Rydberg blockade on a line of 21, at detuning Δ = −1

21 atoms are numbered along a line, and atoms up to three places apart are blockaded. No such pair may be doubly excited. In units of half the Rabi frequency, H = −Σ σˣᵢ − Δk on the allowed configurations, where k counts excited atoms and Δ = −1. Bound the lowest energy E₀.

Bounds, including those on Hψ/ψ, ⟨k⟩ and the cliques' levels, are rounded outwards (lower ones down, upper ones up). Widths come from the printed bounds.

Keeping the blockade only inside the cliques {1,2,3,4}, {5,6,7,8}, {9,10,11,12}, {13,14,15,16}, {17}, {18,19,20,21} enlarges the space, which can only lower the energy. Each clique is then a superatom whose drive grows as √size, with lowest level −(−1 + √(1 + 4×4))/2 > −1.562 and −(−1 + √(1 + 4×1))/2 > −0.619, so E₀ ≥ −5×1.562 − 0.619 = −8.429.

Off-diagonal elements are ≤ 0, so E₀ ≥ min Hψ/ψ for any ψ > 0 (Barta). The N(k) configurations with k excitations leave at most F(k) atoms free to be excited. Take ψ = 0.41ᵏ. Then Hψ/ψ (last column) is lowest for an excited set that leaves the most free:
k | N | such a set | its free atoms | F | −k/0.41 + k − 0.41F ≥
0 | 1 | {} | {1…21} | 21 | −8.61
1 | 21 | {1} | {5…21} | 17 | −8.41
2 | 153 | {1,5} | {9…21} | 13 | −8.21
3 | 455 | {1,5,9} | {13…21} | 9 | −8.01
4 | 495 | {1,5,9,13} | {17…21} | 5 | −7.81
5 | 126 | {1,5,9,13,17} | {21} | 1 | −7.61
6 | 1 | {1,5,9,13,17,21} | {} | 0 | −8.64
So this ψ gives E₀ ≥ −8.64. From above, ψ = 0.35ᵏ weights the rows by N×0.1225ᵏ, mostly k = 0 (14.66%), k = 1 (37.72%), k = 2 (33.67%), k = 3 (12.26%) and k = 4 (1.63%). The unrounded weights give ⟨k⟩ ≥ 1.486, so E₀ ≤ −(−1 + 2/0.35)⟨k⟩ ≤ −7.00.

Now let ψ be any function of k. Barta gives E₀ ≥ −8.2 if every ratio r(k) = ψ(k+1)/ψ(k) has F(k)r(k) ≤ 8.2 + k − k/r(k−1). Rounding each down:
  r(0) = 8.2/21 → 0.3904
  r(1) = (8.2 + 1 − 1/0.3904)/17 → 0.3905
  r(2) = (8.2 + 2 − 2/0.3905)/13 → 0.3906
  r(3) = (8.2 + 3 − 3/0.3906)/9 → 0.391
  r(4) = (8.2 + 4 − 4/0.391)/5 → 0.3939
  r(5) = (8.2 + 5 − 5/0.3939)/1 → 0.5064
and finally 8.2 + 6 − 6/0.5064 ≈ 2.4 ≥ 0. This is a tridiagonal eigenproblem with squared off-diagonals (k+1)F(k) = 21, 34, 39, 36, 25, 6. Rayleigh's upper bound replaces F(k) by its mean (k+1)N(k+1)/N(k), giving 21, 2²×153/21 ≈ 29.1, 3²×455/153 ≈ 26.8, 4²×495/455 ≈ 17.4, 5²×126/495 ≈ 6.36, 6²×1/126 ≈ 0.286.

Or each excited atom brings its own factor:
atoms | neighbours | factor | true occupation ≈
1, 21 | 1: {2,3,4} | 0.42 | 0.13
2, 20 | 2: {1,3,4,5} | 0.38 | 0.09
3, 19 | 3: {1,2,4,5,6} | 0.38 | 0.07
4, 18 | 4: {1,2,3,5,6,7} | 0.38 | 0.05
5, 17 | 5: {2,3,4,6,7,8} | 0.42 | 0.06
6, 16 | 6: {3,4,5,7,8,9} | 0.38 | 0.07
7, 15 | 7: {4,5,6,8,9,10} | 0.38 | 0.07
8, 14 | 8: {5,6,7,9,10,11} | 0.38 | 0.06
9, 13 | 9: {6,7,8,10,11,12} | 0.42 | 0.06
10, 12 | 10: {7,8,9,11,12,13} | 0.38 | 0.07
11 | 11: {8,9,10,12,13,14} | 0.38 | 0.07
Of the 1252 configurations, none is worse than the first of these three:
  {1,5,9,13,17,21} excited, none free: 6 − 6/0.42 ≥ −8.286
  none excited, all free: −6×0.42 − 15×0.38 ≥ −8.220
  {3,7,11,15,19} excited, none free: 5 − 5/0.38 ≥ −8.158
So E₀ ≥ −8.286, against −8.64 with one factor.

Barta's and Rayleigh's bounds, each optimized separately, with parameters counted after symmetry and widths relative to the 7.0603 that driving provably gains:
  ψ(k), from the two tridiagonal eigenvalues (6 parameters): [−8.1986, −7.0124], 17%
  a factor per excited atom (11 parameters): [−8.2106, −7.0460], 16%
  × a function of k (16 parameters): [−7.6708, −7.0490], 8.8%
  × a factor per free atom (26 parameters, 0.3 s): [−7.1032, −7.0600], 0.61%
  × pair factors at distance 2 in the blockade graph (41 parameters, 0.3 s): [−7.0800, −7.0601], 0.28%
  eigenvector (all 1252 configurations): [−7.0604, −7.0603]

Eigenvectors also give E₀ ≥ −6.6956 at Δ = −1.25 and −7.4541 at −0.75. By concavity in Δ, the ground state's ⟨k⟩ lies between 4(7.0603 − 6.6956) = 1.4588 and 4(7.4541 − 7.0603) = 1.5752.